C⁵⁺ beside a point charge of −1 at a separation of 1.5, lowest π state: a two-sided bound from Temple's inequality, and the terms that raise the lower bound

An electron moves around two fixed point charges on the z axis: A, of charge 6, at z = −0.75, and B, of charge −1, at z = 0.75. Its distances are a from A and b from B. E is the lowest level with angular momentum 1 about the z axis. In atomic units, without the constant Coulomb energy between A and B,
  H = −∇²/2 + V, with V = 1/b − 6/a.
The task is to bound E from both sides, without a basis set. Proved bounds are rounded outwards at each step, starting from unrounded values. The window and the final percentages come from the printed energies, and a number after “at most” is rounded up.

The configurations are |a − b| ≤ 1.5 ≤ a + b. Let c = (a² + b² − 2.25)/(2ab), the cosine of the angle between the directions to A and B. The lowest state is unique and has no nodes beyond those that its symmetry forces, so it is χ times a function of a and b, where χ = x + iy. As ∇²χ = 0, ∇²(χf) = χΔf, where Δf = ∇²f + 2∇χ·∇f/χ. Then
  |∇a|² = 1, |∇b|² = 1, ∇a·∇b = c, Δa = 4/a, Δb = 4/b.

Let E₁ be the next level among states of this form, or the start of their continuum if there is none. On these states (H − E)(H − E₁) ≥ 0, as no level lies between. For a trial state with mean ⟨H⟩ < E₁ and variance σ² = ⟨H²⟩ − ⟨H⟩², that gives
  ⟨H⟩ − σ²/(E₁ − ⟨H⟩) ≤ E ≤ ⟨H⟩ (Temple's inequality).
E₁ may be replaced by a proved lower bound that is still above ⟨H⟩, but not by a variational estimate, which is too high. So first bound E₁ from below.

Leaving out the nonnegative term 1/b can only lower each level. What is left is K = −∇²/2 − 6/a. This is hydrogen-like, with levels −18/n², and among all states with this angular momentum about the axis there is one with n = 2 below those with n = 3. This proves E₁ ≥ −2.

So use E₁ ≥ −2. Now take ψ = χP exp(−S). For any function g,
  H(χg exp(−S)) = χ(Wg + ∇S·∇g − Δg/2) exp(−S), with W = V + ΔS/2 − |∇S|²/2.
The variance is the mean square of Hψ/ψ − ⟨H⟩, the deviation of the local energy. Each round shows how much of it lies in a few regions, but chooses its term by scanning a fixed list of 16 terms for P and 3 for S, with S limited to three terms in all. A constant in a denominator is tried at two values, and the better is used. Terms are ranked by the lower bound that they give. The best term, one of the next four, the one with the lowest ⟨H⟩ and a few drawn at random are shortlisted and optimized more thoroughly, and the best of them is kept. A large variational calculation, which is no part of the proof, is done first to set the regions and the constants, to measure gains and to judge when to stop.
The tables below are only computed. Those of the shortlists use unrounded values, and leave out near-ties with the best. For each state that is kept, P is optimized again after S is rounded, and ⟨H⟩ and σ² are enclosed by quadrature with rigorous error bounds.

Start with S = 3.01a − 0.09b and P = 1. The local energy is
  W = 0.02/a + 0.82/b − 4.5341 + 0.2709c,
so its mean and variance follow from those of its terms, which are shown rounded:
  term | mean | covariances with the terms so far
  1/a | 1.485481 | 0.7425
  1/b | 0.607817 | 0.0280, 0.02374
  c | 0.433766 | −0.1151, −0.04954, 0.1423
Then ⟨H⟩ ≈ −3.888473 and σ² ≤ 0.00437. Temple's correction is at most 0.00437/1.88 ≤ 0.00233, which proves −3.89081 ≤ E ≤ −3.88847.

Round 1. Of four regions, which may overlap, those with the most variance are:
  region | probability | share of σ² | mean deviation there
  b < 1 | 2% | 53% | 0.27
  a > 1.5 | 6% | 21% | −0.04
  c < −0.2 | 8% | 29% | within ±0.005
With S = αa + βb, some shortlisted terms for P have these values of ∇S·∇g − Δg/2:
  g = a: −2/a + α + βc
  g = (a − b)³: −6(a − b)²/a + 6(a − b)²/b + 6(a − b)(c − 1) + 3α(1 − c)(a − b)² + 3β(a − b)²(c − 1)
  g = b: −2/b + β + αc
  g = 1/(1 + b): 2/(b(1 + b)²) − β/(1 + b)² − αc/(1 + b)² − 1/(1 + b)³
With all the parameters optimized again for each shortlisted term:
  term | its coefficient | ⟨H⟩ | σ² | lower bound
  a in P | no gain (meaning under about 1% of what is left to gain)
  (a − b)³ in P | 0.0086 | −3.888885 | 0.00230 | −3.89011
  b in P | 0.29 | −3.888058 | 0.00484 | −3.89062
  (a − b)² in S | 0.029 | −3.889025 | 0.00117 | −3.88964
  1/(1 + b) in P | −0.29 | −3.888158 | 0.00437 | −3.89047
  (a − b)³ in S | −0.0089 | −3.888888 | 0.00229 | −3.89010
Keep (a − b)² in S. Rounded, S = 3.07a − 0.15b + 0.028(a − b)² and P = 1.
Then ⟨H⟩ ≈ −3.8890022 and σ² ≤ 0.00122. Temple's correction is at most 0.00122/1.88 ≤ 6.49×10⁻⁴, which proves −3.889652 ≤ E ≤ −3.889002.

Round 2. Of four regions, which may overlap, those with the most variance are:
  region | probability | share of σ² | mean deviation there
  a < 0.4 | 9% | 8% | 0.015
  b < 1 | 2% | 17% | 0.03
  a > 1.5 | 6% | 36% | −0.066
With S = αa + βb + γ(a − b)², some shortlisted terms for P have these values of ∇S·∇g − Δg/2:
  g = (a + b)²: −4(a + b)/a − 4(a + b)/b − 2(1 + c) + 2α(1 + c)(a + b) + 2β(1 + c)(a + b)
  g = ab: −2a/b − 2b/a − c + αb + βa + 2γa(a − b)(c − 1) + 2γb(1 − c)(a − b) + αac + βbc
  g = a: −2/a + α + 2γ(1 − c)(a − b) + βc
With all the parameters optimized again for each shortlisted term:
  term | its coefficient | ⟨H⟩ | σ² | lower bound
  (a + b)² in P | 0.0098 | −3.8893068 | 2.71×10⁻⁴ | −3.889450
  ab in P | 0.038 | −3.8893077 | 2.75×10⁻⁴ | −3.889453
  a in P | no gain
Keep (a + b)² in P, although ab in P gives a lower ⟨H⟩. Rounded, S = 3.11a − 0.117b + 0.0295(a − b)² and P = 1 + 0.01(a + b)².
Then ⟨H⟩ ≈ −3.8893088 and σ² ≤ 2.71×10⁻⁴. Temple's correction is at most 2.71×10⁻⁴/1.88 ≤ 1.45×10⁻⁴, which proves −3.889454 ≤ E ≤ −3.889308.

Round 3. Of four regions, which may overlap, those with the most variance are:
  region | probability | share of σ² | mean deviation there
  b < 1 | 2% | 55% | 0.016
  a > 1.5 | 6% | 33% | 0.017
  c < −0.2 | 7% | 24% | −0.005
With S = αa + βb + γ(a − b)², some shortlisted terms for P have these values of ∇S·∇g − Δg/2:
  g = b: −2/b + β + 2γ(a − b)(c − 1) + αc
  g = (a − b)⁶: −12(a − b)⁵/a + 12(a − b)⁵/b + 30(a − b)⁴(c − 1) + 6α(1 − c)(a − b)⁵ + 6β(a − b)⁵(c − 1) + 24γ(1 − c)(a − b)⁶
  g = (a − b)²: −4(a − b)/a + 4(a − b)/b + 2(c − 1) + 2α(1 − c)(a − b) + 2β(a − b)(c − 1) + 8γ(1 − c)(a − b)²
  g = (a − b)³: −6(a − b)²/a + 6(a − b)²/b + 6(a − b)(c − 1) + 3α(1 − c)(a − b)² + 3β(a − b)²(c − 1) + 12γ(1 − c)(a − b)³
With all the parameters optimized again for each shortlisted term:
  term | its coefficient | ⟨H⟩ | σ² | lower bound
  b in P | 0.069 | −3.88931231 | 2.51×10⁻⁴ | −3.889445
  a in P | no gain
  a(a − b)² in P | −0.0066 | −3.88930662 | 1.96×10⁻⁴ | −3.8894103
  (a − b)⁶ in P | 0.00050 | −3.88931870 | 1.72×10⁻⁴ | −3.8894096
  (a − b)² in P | no gain
  (a − b)³ in P | −0.0083 | −3.88932952 | 5.33×10⁻⁵ | −3.8893577
Keep (a − b)³ in P. Rounded, S = 3.116a − 0.128b + 0.047(a − b)² and P = 1 + 0.0096(a + b)² − 0.0082(a − b)³.
Then ⟨H⟩ ≈ −3.88932978 and σ² ≤ 5.30×10⁻⁵. Temple's correction is at most 5.30×10⁻⁵/1.88 ≤ 2.82×10⁻⁵, which proves −3.8893580 ≤ E ≤ −3.8893297.

Round 4. Of four regions, which may overlap, those with the most variance are:
  region | probability | share of σ² | mean deviation there
  b < 1 | 2% | 29% | −0.009
  a > 1.5 | 6% | 57% | 0.014
  c < −0.2 | 7% | 16% | −0.004
With S = αa + βb + γ(a − b)², some shortlisted terms for P have these values of ∇S·∇g − Δg/2:
  g = (a − b)⁴: −8(a − b)³/a + 8(a − b)³/b + 12(a − b)²(c − 1) + 4α(1 − c)(a − b)³ + 4β(a − b)³(c − 1) + 16γ(1 − c)(a − b)⁴
  g = 1/(3 + b)²: 4/(b(3 + b)³) − 2β/(3 + b)³ + 4γ(1 − c)(a − b)/(3 + b)³ − 2αc/(3 + b)³ − 3/(3 + b)⁴
  g = (a + b)³: −6(a + b)²/a − 6(a + b)²/b − 6(1 + c)(a + b) + 3α(1 + c)(a + b)² + 3β(1 + c)(a + b)²
  g = 1/(1 + b): 2/(b(1 + b)²) − β/(1 + b)² + 2γ(1 − c)(a − b)/(1 + b)² − αc/(1 + b)² − 1/(1 + b)³
With all the parameters optimized again for each shortlisted term:
  term | its coefficient | ⟨H⟩ | σ² | lower bound
  (a − b)⁴ in P | −0.0022 | −3.88933048 | 3.66×10⁻⁵ | −3.8893499
  1/(3 + b)² in P | no gain
  (a + b)³ in P | −0.00068 | −3.88933843 | 2.62×10⁻⁵ | −3.8893523
  b in P | 0.028 | −3.88933168 | 4.70×10⁻⁵ | −3.8893566
  1/(1 + b) in P | no gain
Keep (a − b)⁴ in P, although (a + b)³ in P gives a lower ⟨H⟩. Rounded, S = 3.114a − 0.126b + 0.049(a − b)² and P = 1 + 0.0097(a + b)² − 0.0134(a − b)³ − 0.0022(a − b)⁴.
Then ⟨H⟩ ≈ −3.88932890 and σ² ≤ 4.00×10⁻⁵. Temple's correction is at most 4.00×10⁻⁵/1.88 ≤ 2.13×10⁻⁵, which proves −3.8893503 ≤ E ≤ −3.8893289.
The last table's best bound is within the search's tolerance of the large calculation's E, so stop here.

The best of these bounds are −3.8893503 ≤ E ≤ −3.8893297. The window is 2.1×10⁻⁵ wide, at most 5.3×10⁻⁶ of the binding energy below the continuum for this symmetry at 0. The large variational calculation gives E ≈ −3.8893409 and E₁ ≤ −1.59 (computed). So 46% of the window lies below E, and a better bound on E₁ could cut Temple's correction by at most 18%.